Two-dimensional He⁺ in a cavity of radius 0.5 and in an electric field of 100: a lower bound from the local energy, built term by term

An electron moves in the xz plane at distance r from a nucleus of charge 2 fixed at the origin. An electric field of 100 is parallel to z. A hard wall confines it to r ≤ 0.5. E is the ground-state energy. In atomic units
  H = −∇²/2 + V, with V = 100z − 2/r.
A large variational calculation gives E ≈ −12.5644 (computed). The task is to prove a lower bound without a basis set.

The configurations are |z| ≤ r with r ≤ 0.5. The lowest state is unique and has no nodes, so it is a function of r and z. With Δ = ∇²,
  |∇r|² = 1, |∇z|² = 1, ∇r·∇z = z/r, Δr = 1/r, Δz = 0.

The local energy of φ = exp(−S) is
  W = Hφ/φ = V + ΔS/2 − |∇S|²/2.
For any state ψ of this form, integration by parts gives ⟨ψ|H − W|ψ⟩ = ∫|∇ψ − ψ∇φ/φ|²/2 ≥ 0, so E ≥ inf W (Barta's inequality). Here S must be finite inside the region. It may have cusps, but no kink across a line, which would add a delta function to W. W is concave in the coefficients of S, so optimizing them is a convex problem with one constraint for each configuration, and only a few constraints are active. Adding a multiple of f to S changes W at the rate Δf/2 − ∇S·∇f. It can raise the best bound by at most its coefficient times the sum of these rates, weighted by the active constraints' Lagrange multipliers. Limits are for ε → 0⁺. Where W diverges, the constraint is that its leading coefficient is not negative, and the rates are those of that coefficient. The rates use the printed coefficients. Multipliers and optimized values are only computed. The multipliers add up to 1, apart from those where W diverges, and negligible ones are left out. “Proved” means that W ≥ the bound, with its denominators cleared, was verified rigorously for all configurations by Bernstein subdivision. Proved bounds are rounded down, and the gaps and their percentages come from the bounds and E as printed.

Start with S = αr + βz + γ ln(0.5 − r), for which
  W = (α − 4)/(2r) − β²/2 + 100z − γ/(2r(0.5 − r)) − γ/(2(0.5 − r)²) − (α − γ/(0.5 − r))²/2 − βz(α − γ/(0.5 − r))/r.
With γ = −0.8, β = 3.4 and α = 2.5, E ≥ −21.7 is proved, which leaves a gap of 9.1 to the computed E.
At the optimum, the active constraints are:
  (1) r = 0.34, z = −0.34 (along −z): multiplier 0.71
  (2) r = 0.029, z = 0.029 (along +z): multiplier 0.26
  (3) r = 0.457, z = 0.457 (along +z): multiplier 0.03
Constraint (1) lies on z = −r, where
  W = (α − 4)/(2r) − 100r − γ/(r(1 − 2r)) − 2γ/(1 − 2r)² − (α − β − 2γ/(1 − 2r))²/2.

Each new term comes from a scan of simple ones, with constants sized from the variational wave function. Every candidate in turn is added, with all the coefficients roughly optimized, and one is picked by how much of the gap it closes, with a penalty for a long Δf. The other candidates shown are sampled afterwards, favouring those that gain, but leaving out any that beat it or nearly tie. Pairs of the candidates shown are tried too, though some may be skipped. A pair is kept only if it looks clearly better than those tried that include the term picked and have no tiny coefficient. The search also tries dropping a term that it added earlier, or changing any constant in it. These tries are reported only when they are adopted.

Round 1. About 45 candidates are tried for a term δf, including these:
  f = z²/(0.5 + r)², Δf = 2/(0.5 + r)² − 10z²/(r(0.5 + r)³) + 6z²/(0.5 + r)⁴.
  f = z³/(0.2 + r)³, Δf = 6z/(0.2 + r)³ − 21z³/(r(0.2 + r)⁴) + 12z³/(0.2 + r)⁵.
  f = ln(0.1 + z²), Δf = 2/(0.1 + z²) − 4z²/(0.1 + z²)².
  f = z/(0.02 + r²), Δf = 8r²z/(0.02 + r²)³ − 8z/(0.02 + r²)².
  f = z²/r, Δf = 2/r − 3z²/r³.
  f = ln(0.5 + r), Δf = 2/(r(1 + 2r)²).
  f = ln(0.05 + r² − z²), Δf = 2/(0.05 + r² − z²) − 4r²/(0.05 + r² − z²)² + 4z²/(0.05 + r² − z²)².
With all the coefficients optimized again:
  f | rates at (1), (2), (3) | weighted sum | best δ | bound
  z²/(0.5 + r)² | −3.1, 1.1, −14 | −2.3 | −1.0 | −19.7
  z³/(0.2 + r)³ | 6.0, 2.9, −19 | 4.4 | 0.39 | −20.2
  ln(0.1 + z²) | −13, 5.4, −74 | −10 | −0.34 | −18.7
  z/(0.02 + r²) | −10, −590, 85 | −160 | −0.023 | −19.9
  z²/r | −5.6, −25, −26 | −11 | −0.19 | −20.1
  ln(0.5 + r) | −3.84, 16.4, −25.0 | 0.79 | 1.9 | −20.5
  ln(0.05 + r² − z²) | 20, 20, 20 | 20 | 0.041 | −20.8
Keep ln(0.1 + z²), so that S = αr + βz + γ ln(0.5 − r) + δ ln(0.1 + z²).
With δ = −0.3, γ = −0.9, β = 3 and α = 2.34, E ≥ −18.9 is proved, which leaves a gap of 6.3.
At the optimum, the active constraints are:
  (1) r = 0.371, z = −0.113 (at 108° to +z): multiplier 0.42
  (2) r = 0.33, z = −0.33 (along −z): multiplier 0.4
  (3) r = 0.018, z = 0.018 (along +z): multiplier 0.18
Constraint (3) lies on z = r, where
  W = (α − 4)/(2r) + 100r − γ/(r(1 − 2r)) − 2γ/(1 − 2r)² + δ/(0.1 + r²) − 2δr²/(0.1 + r²)² − (α + β − 2γ/(1 − 2r) + 2δr/(0.1 + r²))²/2.

Round 2. About 45 candidates are tried for a term ηf, including these:
  f = 1/(0.1 + r + z), Δf = −1/(r(0.1 + r + z)²) + 4/(0.1 + r + z)³ + 4z/(r(0.1 + r + z)³).
  f = r²z, Δf = 8z.
  f = z²/(0.02 + r²), Δf = 2/(0.02 + r²) − 12z²/(0.02 + r²)² + 8r²z²/(0.02 + r²)³.
  f = r²z², Δf = 2r² + 12z².
  f = z²/(0.2 + r²), Δf = 2/(0.2 + r²) − 12z²/(0.2 + r²)² + 8r²z²/(0.2 + r²)³.
  f = z/(0.1 + r), Δf = 2z/(0.1 + r)³ − 3z/(r(0.1 + r)²).
  f = ln(0.05 + r²), Δf = 80/(1 + 20r²)².
With all the coefficients optimized again:
  f | rates at (1), (2), (3) | weighted sum | best η | bound
  1/(0.1 + r + z) | 90, −150, 860 | 130 | 0.0012 | −18.6
  r²z | 0.132, −0.116, 0.0651 | 0.021 | no gain (meaning under about 1% of what is left to gain)
  z²/(0.02 + r²) | 9.3, −12, 32 | 4.9 | 0.097 | −18.5
  r²z² | 0.16, 0.23, 0.0021 | 0.16 | 6.2 | −18.3
  z²/(0.2 + r²) | 3.7, −7.1, 3.7 | −0.62 | no gain
  z/(0.1 + r) | −4.8, 6.0, −150 | −27 | −0.12 | −17.8
  ln(0.05 + r²) | −30, −11, 34 | −11 | −0.28 | −16.8
Keep ln(0.05 + r²), so that S = αr + βz + γ ln(0.5 − r) + δ ln(0.1 + z²) + η ln(0.05 + r²).
With η = −0.3, δ = −0.6, γ = −0.96, β = 1.9 and α = 2.8, E ≥ −17 is proved, which leaves a gap of 4.4.
At the optimum, the active constraints are:
  (1) r = 0.297, z = −0.297 (along −z): multiplier 0.5
  (2) r = 0.054, z = 0.014 (at 75° to +z): multiplier 0.2
  (3) r = 0.3, z = −0.16 (at 122° to +z): multiplier 0.15
  (4) r = 0.035, z = 0.035 (along +z): multiplier 0.1
  (5) r = 0.446, z = −0.031 (at 94° to +z): multiplier 0.05

Round 3. About 45 candidates are tried for a term ζf, including these:
  f = ln(0.02 + r²), Δf = 200/(1 + 50r²)².
  f = ln(0.01 + z²), Δf = 2/(0.01 + z²) − 4z²/(0.01 + z²)².
  f = 1/(0.2 + r + z), Δf = −1/(r(0.2 + r + z)²) + 4/(0.2 + r + z)³ + 4z/(r(0.2 + r + z)³).
  f = z/(0.1 + r).
  f = z³, Δf = 6z.
  f = z/(0.1 + r)², Δf = 6z/(0.1 + r)⁴ − 6z/(r(0.1 + r)³).
With all the coefficients optimized again:
  f | rates at (1), (2), (3), (4), (5) | weighted sum | best ζ | bound
  ln(0.02 + r²) | −10, 54, −21, 69, −78 | 5.7 | 0.091 | −16.6
  ln(0.01 + z²) | −23, 86, −12, 33, 80 | 11 | 0.0088 | −16.7
  1/(0.2 + r + z) | −42, 110, 49, 170, 59 | 28 | 0.014 | −16.6
  z/(0.1 + r) | 6.3, −28, −2.1, −100, −3.5 | −13 | −0.069 | −16.2
  z³ | −0.24, 0.040, −0.48, 0.083, −0.096 | −0.18 | −1.2 | −16.7
  z/(0.1 + r)² | 4.4, −220, −17, −1100, −10 | −150 | −0.010 | −16.1
Some of their pairs, including the one that looked best, as ζf + κg:
  f | g | best ζ, κ | bound
  ln(0.02 + r²) | 1/(0.2 + r + z) | 0.056, 0.0091 | −16.5
  z³ | z/(0.1 + r)² | −2.1, −0.0096 | −15.6
  ln(0.02 + r²) | z³ | 0.21, −2.7 | −16.1
  z/(0.1 + r) | z³ | −0.14, −3.2 | −15.2
Keep z/(0.1 + r) and z³, so that S = αr + βz + γ ln(0.5 − r) + δ ln(0.1 + z²) + η ln(0.05 + r²) + ζz/(0.1 + r) + κz³.
With κ = −3, ζ = −0.14, η = −0.16, δ = −0.34, γ = −0.93, β = 3.73 and α = 2.39, E ≥ −15.3 is proved, which leaves a gap of 2.7.
At the optimum, the active constraints are:
  (1) r = 0.319, z = −0.319 (along −z): multiplier 0.48
  (2) r = 0.067, z = 0.011 (at 81° to +z): multiplier 0.33
  (3) r = 0.42, z = 0.01 (at 89° to +z): multiplier 0.12
  (4) r = 0.025, z = −0.025 (along −z): multiplier 0.07

Round 4. About 40 candidates are tried for a term νf, including these:
  f = r²z².
  f = 1/(0.2 + r + z).
  f = z/(0.2 + r), Δf = 2z/(0.2 + r)³ − 3z/(r(0.2 + r)²).
  f = r³z, Δf = 15rz.
With all the coefficients optimized again:
  f | rates at (1), (2), (3), (4) | weighted sum | best ν | bound
  r²z² | 0.32, 0.0048, 0.16, 0.0043 | 0.17 | 3.2 | −14.80
  1/(0.2 + r + z) | −39.2, 117, 48.6, −500 | −9.4 | −0.018 | −15.09
  z/(0.2 + r) | 5.5, −15, −5.7, 32 | −0.75 | −0.69 | −14.92
  r³z | −0.37, 0.0038, −0.31, −0.0046 | −0.21 | −7.2 | −14.10
Keep r³z, so that S = αr + βz + γ ln(0.5 − r) + δ ln(0.1 + z²) + η ln(0.05 + r²) + ζz/(0.1 + r) + κz³ + νr³z.
With ν = −7, κ = −0.06, ζ = −0.15, η = −0.2, δ = −0.18, γ = −0.936, β = 3.76 and α = 2.51, E ≥ −14.17 is proved, which leaves a gap of 1.6.
At the optimum, the active constraints are:
  (1) r = 0.066, z = 0.042 (at 50° to +z): multiplier 0.28
  (2) r = 0.33, z = −0.33 (along −z): multiplier 0.29
  (3) r = 0.39, z = −0.16 (at 114° to +z): multiplier 0.25
  (4) r = 0.036, z = −0.036 (along −z): multiplier 0.18

Round 5. The term z³ now adds little, as the others alone can reach −14.10.
Drop it, so that S = αr + βz + γ ln(0.5 − r) + δ ln(0.1 + z²) + η ln(0.05 + r²) + ζz/(0.1 + r) + νr³z.
With ν = −7, ζ = −0.15, η = −0.2, δ = −0.18, γ = −0.934, β = 3.76 and α = 2.51, E ≥ −14.15 is proved, which leaves a gap of 1.6.
At the optimum, the active constraints are:
  (1) r = 0.066, z = 0.042 (at 50° to +z): multiplier 0.28
  (2) r = 0.326, z = −0.326 (along −z): multiplier 0.28
  (3) r = 0.39, z = −0.166 (at 115° to +z): multiplier 0.26
  (4) r = 0.036, z = −0.036 (along −z): multiplier 0.18

Round 6. About 40 candidates are tried for a term κf, including these:
  f = ln(0.5 + r).
  f = z³.
  f = z/(0.05 + r²), Δf = 8r²z/(0.05 + r²)³ − 8z/(0.05 + r²)².
  f = z/(0.2 + r).
With all the coefficients optimized again:
  f | rates at (1), (2), (3), (4) | weighted sum | best κ | bound
  ln(0.5 + r) | 1.0, −3.4, −9.5, 22 | 0.82 | 0.78 | −13.62
  z³ | 0.097, 0.22, −0.41, −0.10 | −0.036 | no gain
  z/(0.05 + r²) | −140, 8.4, −20, 75 | −29 | −0.031 | −13.56
  z/(0.2 + r) | −28, 5.9, −1.6, 28 | −1.6 | −0.63 | −13.41
Keep z/(0.2 + r), so that S = αr + βz + γ ln(0.5 − r) + δ ln(0.1 + z²) + η ln(0.05 + r²) + ζz/(0.1 + r) + νr³z + κz/(0.2 + r).
With κ = −0.6, ν = −11, ζ = 0.08, η = −0.1, δ = −0.07, γ = −0.895, β = 4.89 and α = 2.21, E ≥ −13.45 is proved, which leaves a gap of 0.89.

In all, S = 2.21r + 4.89z − 0.895 ln(0.5 − r) − 0.07 ln(0.1 + z²) − 0.1 ln(0.05 + r²) + 0.08z/(0.1 + r) − 11r³z − 0.6z/(0.2 + r)
gives E ≥ −13.45. The gap is 9.7% of the first one. Optimized, all the terms give −13.41, and leaving out one that was added earlier would give:
  without ln(0.1 + z²): −13.54
  without ln(0.05 + r²): −14.39
  without z/(0.1 + r): −13.59
  without r³z: −15.9